Lehmann's bounds on four ¹A′ levels of BeHeH⁵⁺ (isosceles triangle with apex angle 90°, R = 1 bohr)

Two electrons move in the continuum around fixed nuclei: He and H are each a distance R from Be, at an angle of 90°, where R = 1. In atomic units Ĥ = h₁ + h₂ + 1/r₁₂, with h = −∇²/2 − 2/r_He − 4/r_Be − 1/r_H. Energies omit the nuclear repulsion, 4/1 + 8/1 + 2/1.414 ≈ 13.414. The point group is Cs, with He at (0.73, 0, 0), Be at (−0.25, −0.20, 0) and H at (−0.45, 0.78, 0). In the sector ¹A′ (totally symmetric), the levels are E₀ ≤ E₁ ≤ …, with each multiplet counted once. Enclose the lowest few together.

Energy bounds are rounded outwards (lower ones and ρ down, upper ones up), and certified gaps are rounded up. Heights above E₀ and their percentages come from the printed bounds.

The states of h below −1.14 are counted by the eigenvalues above 1 of its Birman–Schwinger kernel. Expanding that in 1950 Sturmians, with a bound on the rest, shows that eigenvalue number 31 is at most 0.961, so there are only 30: 20×a′ + 10×a″. Gaussian orbitals |i⟩ approximate those, and 5×a′ + 2×a″ more allow for correlation. Bounds on their residuals prove h ≥ Σ eᵢ|i⟩⟨i| − 1.14(1 − P), where P projects on all 37. These are the main ones used below, with their radius about the centre of charge, their mean inverse distance from each kind of centre (which shows where they sit) and their e:

orbital | √⟨r²⟩ | ⟨1/r_He⟩ | ⟨1/r_Be⟩ | ⟨1/r_H⟩ | e
1a′ | 0.518 | 1.06 | 3.95 | 1.01 | −11.062
2a′ | 0.904 | 2.29 | 1.28 | 0.77 | −6.141
3a′ | 1.05 | 0.85 | 1.20 | 1.61 | −4.924
4a′ | 1.4 | 0.68 | 1.16 | 0.70 | −3.873
5a′ | 1.4 | 0.98 | 0.92 | 0.78 | −3.010
6a′ | 1.7 | 0.82 | 0.71 | 0.78 | −2.798
7a′ | 1.9 | 0.77 | 0.70 | 0.59 | −2.619

Without repulsion a configuration has its bare energy, the sum of its e. A state with an electron outside P is only known to lie above −11.062 − 1.14 = −12.202, a ceiling on every bound from these orbitals. Bazley's projection restores part of the repulsion: by Cauchy–Schwarz, 1/r₁₂ is at least the operator that is (Q r₁₂ Q)⁻¹ on a set Q of configurations and 0 elsewhere, so that replacement lowers every level.

Alone in Q, a configuration is lifted by 1/⟨r₁₂⟩, which is less than its true ⟨1/r₁₂⟩, while the others stay at their bare energies. The lowest few are:

sector | configuration | bare | ⟨r₁₂⟩ | bare + 1/⟨r₁₂⟩ | ⟨1/r₁₂⟩
¹A′ | (1a′)² | −11.062 − 11.062 = −22.124 | 0.5550 | −20.32 | 2.47
¹A′ | 1a′ 2a′ | −11.062 − 6.141 = −17.203 | 1.020 | −16.22 | 1.31
¹A′ | 1a′ 3a′ | −11.062 − 4.924 = −15.986 | 1.045 | −15.03 | 1.24
¹A′ | 1a′ 4a′ | −11.062 − 3.873 = −14.935 | 1.251 | −14.14 | 1.11
¹A′ | 1a′ 5a′ | −11.062 − 3.010 = −14.072 | 1.400 | −13.36 | 0.932
¹A′ | 1a′ 6a′ | −11.062 − 2.798 = −13.860 | 1.724 | −13.28 | 0.719
¹A′ | 1a′ 7a′ | −11.062 − 2.619 = −13.681 | 1.919 | −13.16 | 0.688

That projection supplies a ρ ≤ Eₙ. Take the lowest n Ritz functions ψ of K correlated Gaussians, with upper bounds λ and residuals r = (Ĥ − λ)ψ. If their matrix of (Ĥ − x)(Ĥ − ρ) has k negative eigenvalues, then at least k levels lie between x and ρ, so Eₙ₋ₖ > x. That is Lehmann's bound. Even with half its kinetic energy, h is certified to stay above −21. So with T the electrons' kinetic energy and any s > 0, Ĥ + c ≥ (T + s)/2 for c = 42 + s/2. Dividing the product by Ĥ + c gives a weighted bound, in which (ρ + c)μ takes the place of ‖r‖² when x is near λ, for a certified μ ≥ 2⟨r|(T + s)⁻¹|r⟩. For comparison, "one by one" estimates the gap from applying that to single functions from the top down, each taking as its ρ the better of the result for the level above and Bazley's bound on it.

¹A′ has 25·26/2 (a′⊗a′) + 12·13/2 (a″⊗a″) = 403 configurations. With Q made from the lowest orbitals:

orbitals | size of Q | E₀ ≥ | E₁ ≥ | E₂ ≥ | E₃ ≥ | E₄ ≥
1 | 1 | −20.323 | −17.203 | −15.986 | −14.935 | −14.072
2 | 3 | −20.280 | −16.175 | −15.986 | −14.935 | −14.072
3 | 6 | −20.267 | −16.173 | −15.018 | −14.935 | −14.072
4 | 7 | −20.263 | −16.172 | −15.018 | −14.935 | −14.072
6 | 16 | −20.225 | −16.158 | −15.014 | −14.096 | −13.860
9 | 31 | −20.214 | −16.127 | −15.005 | −14.093 | −13.589
13 | 55 | −20.209 | −16.125 | −14.971 | −14.089 | −13.334
30 | 265 | −20.189 | −16.110 | −14.957 | −14.046 | −13.306
33 | 319 | −20.172 | −16.088 | −14.950 | −14.043 | −13.274
37 | 403 | −20.017 | −16.046 | −14.886 | −13.972 | −13.271

Take n = 4, ρ = −13.271, s = 10 and c = 47. In brackets is each Ritz value's gap to its weighted lower bound, with both rounded outwards:

K | λ₀ | λ₁ | λ₂ | λ₃ | seconds
8 | −19.462 (17.526) | −15.353 (11.343) | −14.359 (10.715) | −13.531 (9.176) | 0.4
16 | −19.729 (3.017) | −15.766 (4.720) | −14.659 (4.649) | −13.766 (5.248) | 0.8
32 | −19.779 (0.260) | −15.899 (1.179) | −14.763 (2.023) | −13.870 (2.805) | 1.9
64 | −19.797 (0.042) | −15.927 (0.220) | −14.809 (0.467) | −13.902 (0.948) | 5.3
128 | −19.7997 (0.0098) | −15.933 (0.041) | −14.818 (0.084) | −13.911 (0.161) | 15
256 | −19.8004 (0.0014) | −15.9350 (0.0063) | −14.819 (0.014) | −13.912 (0.028) | 53

At K = 256, the certified gaps compare with the estimates from the matrix's diagonal alone:

level | ‖r‖²/(ρ − λ) | unweighted gap | μ(ρ + c)/(ρ − λ) | weighted gap | one by one
E₀ | 4.77/6.5294 ≈ 0.73 | 1.3 | 0.000252·33.729/6.5294 ≈ 0.0013 | 0.0014 | 0.0020
E₁ | 3.82/2.6640 ≈ 1.4 | 4.4 | 0.000491·33.729/2.6640 ≈ 0.0062 | 0.0063 | 0.014
E₂ | 4.13/1.548 ≈ 2.7 | 2.7 | 0.000574·33.729/1.548 ≈ 0.013 | 0.014 | 0.022
E₃ | 4.43/0.641 ≈ 6.9 | 3.5 | 0.000502·33.729/0.641 ≈ 0.026 | 0.028 | 0.026

Unweighted, λ − ‖r‖²/(ρ − λ) is lower for the top function (about −20.81) than for the first (−20.53), and counting down from ρ gives the lowest bound to E₀.

level | leading configurations (uncertified) | best enclosure | height above E₀
E₀ | (1a′)² 98% | [−19.8018, −19.8004] | —
E₁ | 1a′ 2a′ 97% | [−15.9413, −15.9350] | [3.8591, 3.8668] (±0.10%)
E₂ | 1a′ 3a′ 96% | [−14.833, −14.819] | [4.9674, 4.9828] (±0.15%)
E₃ | 1a′ 4a′ 94% | [−13.940, −13.912] | [5.8604, 5.8898] (±0.25%)